The mixture A₅B₃ in a two-dimensional trap, with Coulomb forces

Five bosons A of mass 6 and three bosons B of mass 1 move in ℝ², each with p²/2m + ½mx² (ħ = ω = 1). A pair at distance r has V = 0.9/r for AA, V = 0.9/r for AB and V = 0.9/r for BB. E is the ground-state energy.

Bounds, including those on the pairs' levels, are rounded outwards (lower ones down, upper ones up). The gap and its percentage come from the printed numbers.

The total mass is 30 + 3 = 33. Post's identity makes H − 1 a sum of pair terms ½wp² + ½kr² + V, with k = mm′/33 and w = (m + m′)²/(33mm′). Bazley's projection certifies their levels.
pair | number | k | w | √(wk) | first order | level ≥
AA | 10 | 12/11 | 4/33 | 0.3636 | 0.3636 + 2.7630 | 1.7496
AB | 15 | 2/11 | 49/198 | 0.2121 | 0.2121 + 1.4769 | 0.9729
BB | 3 | 1/33 | 4/33 | 0.06061 | 0.0606 + 1.1280 | 0.4880
So E ≥ 1 + 10 × 1.7496 + 15 × 0.9729 + 3 × 0.4880 = 34.5535.

The internal kinetic energy of A₅ and B₃ can be reshared, since any normalized mix of pᵢ − P/N, pⱼ − P′/N′ and two species' relative momentum is conjugate to r, with P and P′ their total momenta. A share s from N bosons of total mass M gives like pairs w = 4s/M, and n unlike pairs √w = Σ√(s(N − 1)²/Mn) + √((M + M′)²/33MM′n). A gives 0.91 (was 10/11) to AA and 0.09 (was 1/11) to AB; B gives 0.91 (was 10/11) to AB and 0.09 (was 1/11) to BB (0.51 s to optimize).
pair | w, rounded down | √(wk) | first order | level ≥
AA | 0.91 × 2/15 ≥ 0.12133 | 0.3638 | 0.3638 + 2.7623 | 1.7498
AB | [√(0.09 × 8/225) + √(0.91 × 4/45) + √(11/450)]² ≥ 0.24733 | 0.2121 | 0.2121 + 1.4771 | 0.9728
BB | 0.09 × 4/3 ≥ 0.12000 | 0.06030 | 0.0603 + 1.1308 | 0.4877
Now E ≥ 1 + 10 × 1.7498 + 15 × 0.9728 + 3 × 0.4877 = 34.5531.

From above take exp(−½Σar²), with a = 0.26 for AA, 0.066 for AB and −0.039 for BB. A pair has ⟨r²⟩ = R and ⟨1/r⟩ = √(π/R), where R is its resistance in a network of conductances a. Modes within A have stiffness 5 × 0.26 + 3 × 0.066 = 1.498 and within B have stiffness 5 × 0.066 − 3 × 0.039 = 0.213. Energies are rounded up.
pair | R | (1/2)a(1/m + 1/m′) | (1/2)kR | ⟨V⟩ | all such pairs
AA | 2/1.498 ≈ 1.3351 | 0.0434 | 0.7283 | 1.3806 | 21.5230
AB | (4/5)/1.498 + (2/3)/0.213 + 1/0.9900 ≈ 4.674 | 0.0385 | 0.4250 | 0.7379 | 18.0210
BB | 2/0.213 ≈ 9.390 | −0.0390 | 0.1423 | 0.5206 | 1.8717
With the centre of mass, E ≤ 42.4157.

So 34.5535 ≤ E ≤ 42.4157. The gap 7.8622 is 30% of the trial state's Σ|⟨V⟩| = 26.4, and resharing left a wider one, 7.8626, with its rounded shares and levels. Gaussians of the unrounded widths overshoot the reshared levels by totals of 4.0454 for AA, 3.2483 for AB and 0.5448 for BB, leaving 0.0241 for the trial state's extra kinetic energy and rounding.

Scaling every V gives:
V for AB | A's share to AB | Post | reshared | upper
0.18/r | 0.09 | 16.121 | 16.122 | 17.162
3.6/r | 0.09 | 76.535 | 76.535 | 103.359